A lower bound from overlapping impurity models for the dianion of chrysene in the Hubbard model

The neutral parent is C₁₈H₁₂, with the SMILES c1ccc2c(c1)ccc1c3ccccc3ccc21. Its 18 carbons, numbered in that order, have one π orbital each, and the 21 bonds are 1–2–3–4–5–6, 7–8–…–18, 1–6, 4–18, 5–7, 9–18 and 10–15. The Hamiltonian is H = −t Σ hᵢⱼ + U Σ nᵢ↑nᵢ↓, where hᵢⱼ = Σσ (c†ᵢσ cⱼσ + h.c.) hops along a bond. Here t = 1 and U = 3, so energies are in units of t.

We bound E₀, the lowest energy of this finite lattice model with 20 π electrons, by writing H as small impurity models plus free electrons.

Bounds are rounded outwards (lower ones down, upper ones up). Gaps and their percentages come from the printed numbers.

The Hückel levels are ±2.499, ±2.167, ±1.701, ±1.540, ±1.286, ±1.216, ±0.875, ±0.792 and ±0.520, so 20 free electrons close a shell below a gap of 0.272. The best determinant found, which breaks spin symmetry with |n↑ − n↓| up to 0.52, gives −7.673 and a matrix-product state of bond dimension 320 gives E₀ ≤ −9.806. The difference, 2.133, serves as the correlation energy.

Let P be the spin-summed density matrix of free electrons at a temperature τ. For τ = 1, the best of seven tried for single atoms, the chemical potential is 0.35 and the occupations, each rounded from its full value, are 1.89, 1.85, 1.77, 1.74, 1.67, 1.65, 1.55, 1.52, 1.41, 0.91, 0.78, 0.74, 0.59, 0.56, 0.47, 0.41, 0.28 and 0.21. In P, atom i is tied to just one other orbital, its bath fᵢ ∝ Σ Pᵢⱼcⱼ over j ≠ i. Since 3n↑n↓ = 1.5(n − 1)² + 1.5(n − 1), we take from H, for each atom, the two-orbital piece 1.5(nᵢ − 1)² − vΣσ(c†ᵢσfᵢσ + h.c.) + a(nᵢ − 1) + b(Σσ f†ᵢσfᵢσ − 1), with fᵢ normalized. What remains has no interaction, and the lowest energies of all the parts add up to a lower bound, although the fᵢ overlap. A piece's lowest energy is taken over all electron numbers. Below, fᵢ is row i of 100P, rounded and without its smallest entries, for the first of the equivalent atoms; v, a and b are tuned; and the slack is the piece's mean in the symmetry-averaged trial state less its bound.

atoms | fᵢ ∝ | v | a | b | energy ≥ | slack
1, 13 | 40c₂ + 40c₆ − 5c₄ − 2c₃ − 2c₅ − 2c₇ | 0.58 | −0.88 | −0.39 | −0.6576 | 0.102
2, 12 | 40c₁ + 40c₃ − 5c₅ − 2c₄ − 2c₆ − 2c₁₈ | 0.58 | −0.89 | −0.39 | −0.6587 | 0.098
3, 11 | 40c₂ + 38c₄ − 5c₆ − 2c₁ − 2c₅ − 2c₇ − 2c₉ − 2c₁₇ − 2c₁₈ | 0.56 | −0.89 | −0.37 | −0.6272 | 0.110
4, 10 | 38c₃ + 36c₅ + 36c₁₈ − 5c₁ − 4c₈ − 2c₂ − 2c₆ − 2c₇ − 2c₁₀ − 2c₁₆ − 2c₁₇ | 0.64 | −0.86 | −0.45 | −0.7524 | 0.128
5, 15 | 38c₆ + 38c₇ + 36c₄ − 5c₂ − 4c₉ − 2c₁ − 2c₃ − 2c₈ − 2c₁₇ | 0.66 | −0.83 | −0.47 | −0.7828 | 0.117
6, 14 | 40c₁ + 38c₅ − 5c₃ − 2c₂ − 2c₄ − 2c₇ − 2c₈ − 2c₁₈ | 0.57 | −0.9 | −0.38 | −0.6441 | 0.113
7, 16 | 40c₈ + 38c₅ − 4c₁₈ − 2c₁ − 2c₃ − 2c₄ − 2c₆ − 2c₉ − 2c₁₀ | 0.55 | −0.94 | −0.36 | −0.6178 | 0.100
8, 17 | 40c₇ + 38c₉ − 4c₄ − 2c₅ − 2c₆ − 2c₁₀ − 2c₁₁ − 2c₁₅ − 2c₁₇ − 2c₁₈ | 0.57 | −0.89 | −0.38 | −0.6429 | 0.110
9, 18 | 38c₈ + 36c₁₀ + 36c₁₈ − 4c₅ − 4c₁₆ − 2c₃ − 2c₇ − 2c₁₁ − 2c₁₂ − 2c₁₄ − 2c₁₇ | 0.65 | −0.9 | −0.46 | −0.7727 | 0.112

The 18 pieces add up to at least −12.3124. H's one-body matrix less theirs has eigenvalues e = 0.642, 0.836, 1.018, 1.043, 1.069, 1.088, 1.098, 1.100, 1.120, 1.124 (twice), 1.185, 1.359, 1.425, 1.629, 1.749, 2.160 and 2.490, and the remainder is Σ e(n − 1) over those orbitals, plus (U/2)(20 − 18) = 3. With 20 electrons Σ e(n − 1) is at least −2.984, so E₀ ≥ 3 − 2.984 − 12.3124 = −12.2964. The 18 pieces' slacks add up to 1.980, which is 80% of the 2.4904 between this and the upper bound. The pieces take so much hopping that the gap at the Fermi level shrinks from 0.272 to almost nothing in the remainder.

With P unrounded, τ sets how far the baths reach. A piece can also be a bond with its baths (orthogonalized to it and each other), any one-body terms and tuned shares of U. Each bound is found and verified in about 0.2 s for atoms and 1.2 s for bonds, and gaps are shares of the correlation energy.

τ | neighbours' share of Σ Pᵢⱼ², i ≠ j | E₀ ≥ from 18 atoms | gap | E₀ ≥ from 21 bonds | gap
0.1 | 86% | −13.494 | 173% | −11.712 | 89%
0.2 | 90% | −12.837 | 142% | −11.495 | 79%
0.3 | 91% | −12.707 | 136% | −11.412 | 75%
0.5 | 95% | −12.449 | 124% | −11.232 | 67%
0.7 | 97% | −12.263 | 115% | −11.132 | 62%
1 | 99% | −12.241 | 114% | −11.156 | 63%
2 | 99.8% | −12.507 | 127% | −11.336 | 72%

Without baths, the bounds and gaps are −18.153 (391%) for atoms, −15.788 (280%) for bonds, −13.072 (153%) for triples and −11.939 (100%) for connected sets of four. At best, −11.132 ≤ E₀ ≤ −9.806. At other U, the best of those temperatures give:

U | best determinant | E₀ ≤ | τ | E₀ ≥ from atoms | gap | τ | E₀ ≥ from bonds | gap
0.5 | −21.359 | −21.426 | 0.2 | −21.738 | 466% | 0.1 | −21.575 | 222%
1 | −18.569 | −18.839 | 0.3 | −19.503 | 246% | 0.1 | −19.188 | 129%
2 | −12.998 | −14.066 | 0.7 | −15.649 | 148% | 0.7 | −14.960 | 84%
4 | −3.304 | −6.018 | 1 | −9.159 | 116% | 1 | −7.668 | 61%
8 | 8.770 | 5.972 | 2 | 1.098 | 174% | 2 | 3.428 | 91%